Is there a gap in a qubit chain with the moves 0001 ↔ 0100 and 1001 ↔ 1010?

Each site of an infinite chain has the states |0⟩, |1⟩, and H = Σhᵢ, where hᵢ acts on 4 consecutive sites as P₁ + P₂ + P₃, with orthogonal projectors on
P₁: 3|0001⟩ − 2|0100⟩
P₂: 3|1001⟩ + 2|1010⟩
P₃: the span of |0101⟩, |1000⟩
Bound Δ, the infimum of the positive spectrum over all finite defects and domain walls between zero-energy states.

All bounds are rounded outwards (lower ones down, upper ones up). The percentage width comes from the printed bounds, as does the percentage after “at least”, which is rounded down.

The moves conserve the count N(1). Up to period 3, the repeating patterns on which no term acts are 0, 1 and 011.

Upper bounds. H maps a finite defect in such patterns only to other shapes and positions of it, and any positive level among these is at least Δ (z is the Bloch phase per step, tried at ±1). A search of hundreds of defects for low levels gave these examples:
- …000 1 000… only hops, in steps of 2. On it 13H = 26 − 6z − 6z⁻¹. At z = 1 this is 14/13.
- …111 000… cannot move. On it H = 1.
- …111 00 111… and …111 010 111… form a closed class, which stays in place. On it 13H = [[9,6], [6,17]]. Here the lowest level is (13 − 2√13)/13 ≤ 0.4453.

On 5 sites, h₁+h₂ splits the strings on which it acts into connected classes:
00001 00100 (and 1 more with this spectrum): [[9,−6], [−6,4]]/13, eigenvalues 0, 1
00010 01000 (and 1 more with this spectrum): [[9,−6], [−6,17]]/13, characteristic polynomial 13x² − 26x + 9, eigenvalues (13 − 2√13)/13, (13 + 2√13)/13
00011 01001 01010: [[9,−6,0], [−6,13,6], [0,6,17]]/13, characteristic polynomial (x − 1)(169x² − 338x + 81), eigenvalues (13 − 2√22)/13, 1, (13 + 2√22)/13
00101 (and 3 more with this spectrum): 1
10001 10010 10100: [[22,0,−6], [0,9,6], [−6,6,8]]/13, characteristic polynomial (x − 1)(169x² − 338x + 36), eigenvalues (13 − √133)/13, 1, (13 + √133)/13

On 7 sites, h₁+h₂+h₃+h₄ has these lowest classes:
0000001 0000100 0010000: [[9,−6,0], [−6,13,−6], [0,−6,17]]/13, characteristic polynomial (x − 1)(169x² − 338x + 81), eigenvalues (13 − 2√22)/13, 1, (13 + 2√22)/13
0000101 0000110 0010001 0010010 0010100: [[22,0,−6,0,0], [0,9,0,−6,0], [−6,0,26,0,−6], [0,−6,0,13,6], [0,0,−6,6,21]]/13, eigenvalues 0.291, 1, 1.35, 1.83, …
0000111 0010011 0010101 (and 1 more with this spectrum): [[9,−6,0], [−6,13,6], [0,6,30]]/13, characteristic polynomial 169x³ − 676x² + 705x − 162, eigenvalues 0.320, 1.21, 2.47
0001011 0001101 0001110 0100011 0100101 0100110 0101001 0101010: [[22,0,0,−6,0,0,0,0], [0,9,0,0,−6,0,0,0], [0,0,9,0,0,−6,0,0], [−6,0,0,26,0,0,−6,0], [0,−6,0,0,26,0,6,0], [0,0,−6,0,0,13,0,6], [0,0,0,−6,6,0,30,6], [0,0,0,0,0,6,6,34]]/13, eigenvalues 0.324, 0.532, 1.19, 1.28, …
0110001 0110010 0110100 (and 1 more with this spectrum): [[22,0,−6], [0,9,6], [−6,6,8]]/13, characteristic polynomial (x − 1)(169x² − 338x + 36), eigenvalues (13 − √133)/13, 1, (13 + √133)/13

A short certificate, checked exactly, is M = 0.3{h₁,h₂} + 0.15{h₂,h₃} + 0.43{h₃,h₄} + 0.12{h₄,h₅} + 0.35{h₁,h₃} + 0.5{h₂,h₄} + 0.15{h₃,h₅} + 0.68{h₁,h₄} + 0.32{h₂,h₅} + {h₁,h₅} + ΣᵢΣ_P aᵢ(P) Pᵢ ≥ 0, where h = ΣP:
projector | a₁, a₂, a₃, a₄, a₅ | 1 − Σa
P₁ | 0.22, 0.15, 0.2, 0.15, 0.06 | 0.22
P₂ | 0.2, 0.2, 0.2, 0.05, 0.13 | 0.22
P₃ | 0.01, 0.15, 0.05, 0.45, 0.12 | 0.22
The anticommutators have total weight 1 at each distance up to 4, as in H², and farther terms commute and have products ≥ 0. So the translates of M add up to at most H² − 0.22H, and Δ ≥ 0.22.

Lower bounds. Let εₘ be the least nonzero level of m consecutive terms with open ends. Terms more than 3 apart commute, so their products are ≥ 0, and ‖h‖ ≤ 1. Squaring the block and adding its translates, as Knabe did, then gives Δ ≥ (mεₘ − 3²)/(m − 3), which no length below makes positive. More flexibly, a semidefinite program makes Σᵢⱼhᵢhⱼ/(m − |i − j|) − γΣhᵢ/m + Y⊗1 − 1⊗Y ≥ 0 on the block, where Y acts on the excited states of m − 1 terms, within each class of strings that they connect. Over all translates Y cancels and only distant products are missing, so H² ≥ γH and Δ ≥ γ.
m | largest matrix | εₘ ≥ | in the class of | unknowns in Y | γ | seconds
4 | 9 | 0.1128 | 0110001 | 82 | 0.399 | 0.1
5 | 16 | 0.1128 | 00110001 | 256 | 0.428 | 0.4
6 | 28 | 0.1128 | 001110001 | 806 | 0.445299 | 0.9
7 | 51 | 0.1128 | 0011110001 | – | not run | 0.1
8 | 93 | 0.1128 | 00110110001 | – | not run | 0.2
9 | 168 | 0.1128 | 001101110001 | – | not run | 0.5

What mattered at m = 6. Each version of that inequality is limited by a worst block state (uncertified), whose products at distance 0, 1, … add up to about the best γ, in units of its energy. With Y = 0 it has ≈0, ≈0, ≈0, ≈0, 50, 50% of its energy on successive terms (averaged over degenerate states), whereas Y forces equal shares.
version | % of its energy in the leading parts of h | products by distance | γ
Y = 0 | P₁: 50, P₃: 44, P₂: 6 | 1.000, −1.065, ≈0, ≈0, ≈0, ≈0 | none
no products beyond distance 3 | P₁: 73, P₂: 15, P₃: 12 | 1.000, −0.412, −0.138, −0.024 | 0.426
full | P₂: 50, P₃: 50 | 1.000, −0.555, ≈0, ≈0, ≈0, ≈0 | 0.445299

So 0.445299 ≤ Δ ≤ 0.4453, a width of under 0.001% of the upper bound. The level ε₉ ≤ 0.1129, with ≈0, ≈0, ≈0, ≈0, ≈0, ≈0, ≈0, 50, 50% of its energy on successive terms (averaged over its degenerate states), lies at least 74% below Δ: the ends put it inside the bulk gap.